Bounds along a uniform stretch of H₆⁴⁺ (line)

Two electrons move in the continuum around fixed nuclei: H(1), H(2), H(3), H(4), H(5) and H(6) lie on a line in that order, with spacing R. In atomic units Ĥ = h₁ + h₂ + 1/r₁₂ + 8.7/R, with h = −∇²/2 − 1/r_H(1) − 1/r_H(2) − 1/r_H(3) − 1/r_H(4) − 1/r_H(5) − 1/r_H(6), and the last term of Ĥ is the Coulomb energy among the centres. The point group is D∞h, of whose rotations about the z axis only multiples of 45° are used to sort the states. Enclose the lowest singlet and triplet at R = 1.25, 2 and 3, and the two-electron levels between those sizes.

Bounds are rounded outwards (lower ones down, upper ones up), with a²L rounded down and the tangents' coefficients up. Gaps come from the printed numbers.

Certified lower bounds on the lowest few levels of h are:

R | 1σg | 1σu | 2σg | 2σu
1.25 | −3.1846 | −2.8124 | −2.3906 | −1.9245
2 | −2.2659 | −2.0860 | −1.8858 | −1.6673
3 | −1.6842 | −1.5911 | −1.4899 | −1.3993

The electrons' repulsion is positive, so filling those levels gives a lower bound, called bare. Bazley's bound restores part of the repulsion, by the Cauchy–Schwarz inequality 1/r₁₂ ≥ (Q r₁₂ Q)⁻¹ on a set Q of orbital pairs. Correlated Gaussians give the upper bound. If that lies below Bazley's bound ρ on the next level of the same symmetry (or a later one, if several are treated together), their residual, weighted by the inverse kinetic energy, gives a third lower bound (Temple and Lehmann). The lowest singlet has no node and so is totally symmetric, while for other spins the lower bounds are taken over every symmetry and Gaussians are tried in the likeliest. The leading configurations' weights are uncertified. These first tables omit the Coulomb energy among the centres, and give in brackets the gap to the upper bound as a share of the trial function's mean electron repulsion W.

R | lowest singlet found | W | bare | Bazley | ρ | best enclosure
1.25 | ¹Σg⁺ (1σg)² 86%, (1σu)² 7% | 0.503 | −6.3692 | −5.7638 (3.1%) | −5.176 | [−5.7482700, −5.7482317] (0.0076%)
2 | ¹Σg⁺ (1σg)² 69%, (1σu)² 16% | 0.298 | −4.5318 | −4.1215 (2.8%) | −3.836 | [−4.113170, −4.113058] (0.038%)
3 | ¹Σg⁺ (1σg)² 48%, (1σu)² 27% | 0.183 | −3.3684 | −3.0898 (1.0%) | −2.931 | [−3.088191, −3.087936] (0.14%)

R | lowest triplet found | W | bare | Bazley | ρ | best enclosure
1.25 | ³Σu⁺ 1σg 1σu 97% | 0.358 | −5.9970 | −5.6169 (1.1%) | −4.86 | [−5.6129752, −5.6129499] (0.0071%)
2 | ³Σu⁺ 1σg 1σu 93%, 1σu 2σg 4% | 0.242 | −4.3519 | −4.0866 (2.2%) | −3.728 | [−4.0813648, −4.0813041] (0.025%)
3 | ³Σu⁺ 1σg 1σu 87%, 1σu 2σg 9% | 0.167 | −3.2753 | −3.0833 (0.79%) | −2.904 | [−3.082138, −3.081979] (0.095%)

R | triplet − singlet with Bazley's bounds | with the best
1.25 | [0.1313317, 0.1508501] | [0.1352565, 0.1353201]
2 | [0.026458, 0.0401959] | [0.0316932, 0.0318659]
3 | [0.004636, 0.007821] | [0.005798, 0.006212]

Scaling lengths by R turns R²Ĥ into a kinetic energy plus R times a fixed potential, so for the total energy R²E is concave. At each size a, adding the centres' unrounded energy gives totals L ≤ E ≤ U. Chords of a²L bound R²E from below, and the trial function, of kinetic energy T, gives the tangent a²T + a(U − T)R from above. U is raised by 0.0001, which covers the rounding of T for R ≥ a/2.

a | singlet [L, U] | T | a²L | tangent | halfway to the next size
1.25 | [1.2117, 1.2119] | 1.6899 | 1.8932 | 2.6405 − 0.5975R | E(1.625) ∈ [0.537, 0.626]
2 | [0.2368, 0.2371] | 1.1760 | 0.9472 | 4.7040 − 1.8778R | E(2.5) ∈ [−0.060, 0.002]
3 | [−0.1882, −0.1878] | 0.9442 | −1.6938 | 8.4978 − 3.3960R | —

a | triplet [L, U] | T | a²L | tangent | halfway to the next size
1.25 | [1.3470, 1.3472] | 1.9174 | 2.1046 | 2.9960 − 0.7127R | E(1.625) ∈ [0.601, 0.688]
2 | [0.2686, 0.2688] | 1.2571 | 1.0744 | 5.0284 − 1.9766R | E(2.5) ∈ [−0.046, 0.014]
3 | [−0.1822, −0.1818] | 0.9671 | −1.6398 | 8.7039 − 3.4467R | —